The 5dδ level of LiHe⁴⁺ at R = 12 bohr

An electron in ℝ³ has H = −½Δ − 3/r_A − 2/r_B in atomic units, with A and B fixed 12 apart. In ξ = (r_A+r_B)/12 and η = (r_B−r_A)/12, 5dδ has axial angular momentum m = 2, 2 nodes in ξ and no node in η. We enclose the 5dδ eigenvalue E.

Bounds are rounded outwards (lower ones down, upper ones up). Gaps and percentages come from the printed numbers, unless stated otherwise.

At R = 0 the level is the 5d state of charge 5, at −1/2. At large R, 5dδ becomes A's n = 5 parabolic state with n₁ = 2, n₂ = 0, at −9/50.

With E = −(1/72)p², 2r_Ar_B(H−E) splits into
X = −∂(ξ²−1)∂ + 4/(ξ²−1) + p²(ξ²−1) − 60ξ on ξ > 1 and Y = −∂(1−η²)∂ + 4/(1−η²) + p²(1−η²) − 12η on |η| < 1.
Let α be X's third eigenvalue, and β Y's lowest. Both grow with p, and they cancel at the p of 5dδ. So any p and λ with α ≥ λ ≥ −β prove E ≥ −(1/72)p², and the reverse inequalities prove the reverse.

For a lower bound take p = 4.64 and λ = −16.5, and put ν = 60/2p = 375/58 and x = 9.28(ξ−1). Expand in Laguerre functions, f = x e^(−x/2) Σ cₖLₖ⁽²⁾(x), whose squared norms go as the binomials C(k+2,2). X is the diagonal 18.56(k+3/2) − ν(ν−1) − 60, plus D†D with D = x d/dx + x/2 − 317/58, minus 18.56/(x+18.56). D†D is a sum of squares that link neighbouring k. The last term is −1 plus more squares, since f²x/(x+18.56) is the minimum of (f−d)² + xd²/18.56 over a second series d with coefficients dₖ. Dropping the squares that reach k ≥ 4 can only lower X + 16.5. It leaves a diagonal tail ≥ 22.2 and this form, exact in the proof and rounded here:
−52.00c₀² − 100.3c₁² − 89.26c₂² + 36.83c₃² + (4.466c₀ + 3c₁)² + 3(3.466c₁ + 4c₂)² + 6(2.466c₂ + 5c₃)² + (c₀ − d₀)² + 3(c₁ − d₁)² + 6(c₂ − d₂)² + 10(c₃ − d₃)² + 0.1616(d₀ − d₁)² + 0.6466(d₁ − d₂)² + 1.616(d₂ − d₃)².
Gaussian elimination, here and below on the exact form, gives the pivots 1.16 (d₀), −31.9 (c₀), 3.79 (d₁), −49.1 (c₁), 8.16 (d₂), 31.3 (c₂), 11.2 (d₃), 17.8 (c₃). Each negative one counts an eigenvalue under λ, and with 2 negative pivots, α ≥ −16.5.

On series Σ (2l+1)uₗPₗ⁽²⁾(η) of associated Legendre functions, Y − 16.5 has the form Σ C(l+2,4)[(2l+1)(l²+l−28.5)uₗ² + 12(l+3)(uₗ−uₗ₊₁)² + 21.5296(l+3)(l+4)(uₗ−uₗ₊₂)²/(2l+3)]. Dropping the squares that reach l ≥ 8 leaves a tail ≥ 43.5 and this symmetric 6×6 band matrix:
l | diagonal | to l+1 | to l+2 | pivot
2 | 39.77 | −60 | −92.27 | 39.8
3 | 344.9 | −360 | −502.4 | 254
4 | 2209 | −1260 | −1644 | 1015
5 | 9873 | −3360 | −4173 | 3911
6 | 24849 | −7560 | – | 9662
7 | 63708 | – | – | 35880
With no negative pivot, β ≥ 16.5 and E ≥ −(1/72)(4.64)² ≥ −0.2991.

For an upper bound keep every square, but set the coefficients with k ≥ 4 or l ≥ 8 to zero, which can only raise α and β. At p = 4.6, λ = −16.7 and ν = 150/23, X + 16.7 gives
−52.71c₀² − 102.9c₁² − 95.47c₂² + 24.89c₃² + (4.522c₀ + 3c₁)² + 3(3.522c₁ + 4c₂)² + 6(2.522c₂ + 5c₃)² + 10(1.522c₃)² + (c₀ − d₀)² + 3(c₁ − d₁)² + 6(c₂ − d₂)² + 10(c₃ − d₃)² + 0.1630(d₀ − d₁)² + 0.6522(d₁ − d₂)² + 1.630(d₂ − d₃)² + 3.261d₃²,
with pivots 1.16 (d₀), −32.1 (c₀), 3.79 (d₁), −50.5 (c₁), 8.18 (d₂), 27.0 (c₂), 14.5 (d₃), −6.72 (c₃), so α < −16.7. Y − 16.7 gives Σ C(l+2,4)[(2l+1)(l²+l−28.7)uₗ² + 12(l+3)(uₗ−uₗ₊₁)² + 21.16(l+3)(l+4)(uₗ−uₗ₊₂)²/(2l+3)], which is about −3264 at (u₂, u₃, u₄, u₅, u₆, u₇) = (200, 82, 29, 9, 2, 1). So β < 16.7 and E < −0.2938.

Keeping N Laguerre and L Legendre terms, and tuning p, gives these bounds on E. The spreads are the distances between the two bounds on α, and on β, at the true p.
N | L | α spread | β spread | lower | upper | gap/(−E) | time
0 | 0 | – | – | −0.524 | none | – | 5 ms
4 | 2 | 0.4 | 22 | −0.408 | −0.278 | 44% | 7 ms
4 | 4 | 0.4 | 6 | −0.327 | −0.293 | 12% | 7 ms
4 | 6 | 0.4 | 0.2 | −0.2969 | −0.2945 | 0.81% | 8 ms
5 | 8 | 0.001 | 0.001 | −0.295362 | −0.295351 | 0.0037% | 6 ms
6 | 10 | 2×10⁻⁶ | 5×10⁻⁶ | −0.295353667 | −0.295353639 | 9.5×10⁻⁶% | 9 ms
The first row, with no squares, solves 14p + 30/p − 900/p² = 67. With long cuts but one whole group of squares omitted, the bound is −0.378 without p²(1−η²) (28% too low), −0.357 without D†D (21% too low), −0.321 without 12(1−η) (8.7% too low) and −0.2965 without the differences of the dₖ (0.39% too low).

Uncertified, the eigenfunctions of X and Y for 5dδ have ⟨ξ⟩ = 1.782, ⟨ξ²⟩ = 3.583, ⟨η⟩ = 0.642 and ⟨η²⟩ = 0.456. So ⟨1/r_A⟩ = (1/6)(1.782 + 0.642)/(3.583 − 0.456) = 0.129, ⟨1/r_B⟩ = (1/6)(1.782 − 0.642)/(3.583 − 0.456) = 0.0608. Their unrounded values give ⟨−½Δ⟩ = 0.214 and, by the virial theorem, dE/dR = 0.0068.

Changing the number of ξ nodes from 2, cuts that reach a gap of 0.01% before rounding give:
level | ξ, η nodes | p | N | L | E
3dδ | 0, 0 | 6.9 | 3 | 10 | [−0.66364, −0.66361]
4dδ | 1, 0 | 5.5 | 4 | 9 | [−0.42020, −0.42018]
5dδ | 2, 0 | 4.6 | 5 | 8 | [−0.29537, −0.29535]
6dδ | 3, 0 | 4.0 | 6 | 7 | [−0.22055, −0.22051]
7dδ | 4, 0 | 3.5 | 7 | 7 | [−0.17143, −0.17140]
Written as −25/(2(n−δ)²), their midpoints have the quantum defects δ ≈ −1.340, −1.454, −1.505, −1.529 and −1.539.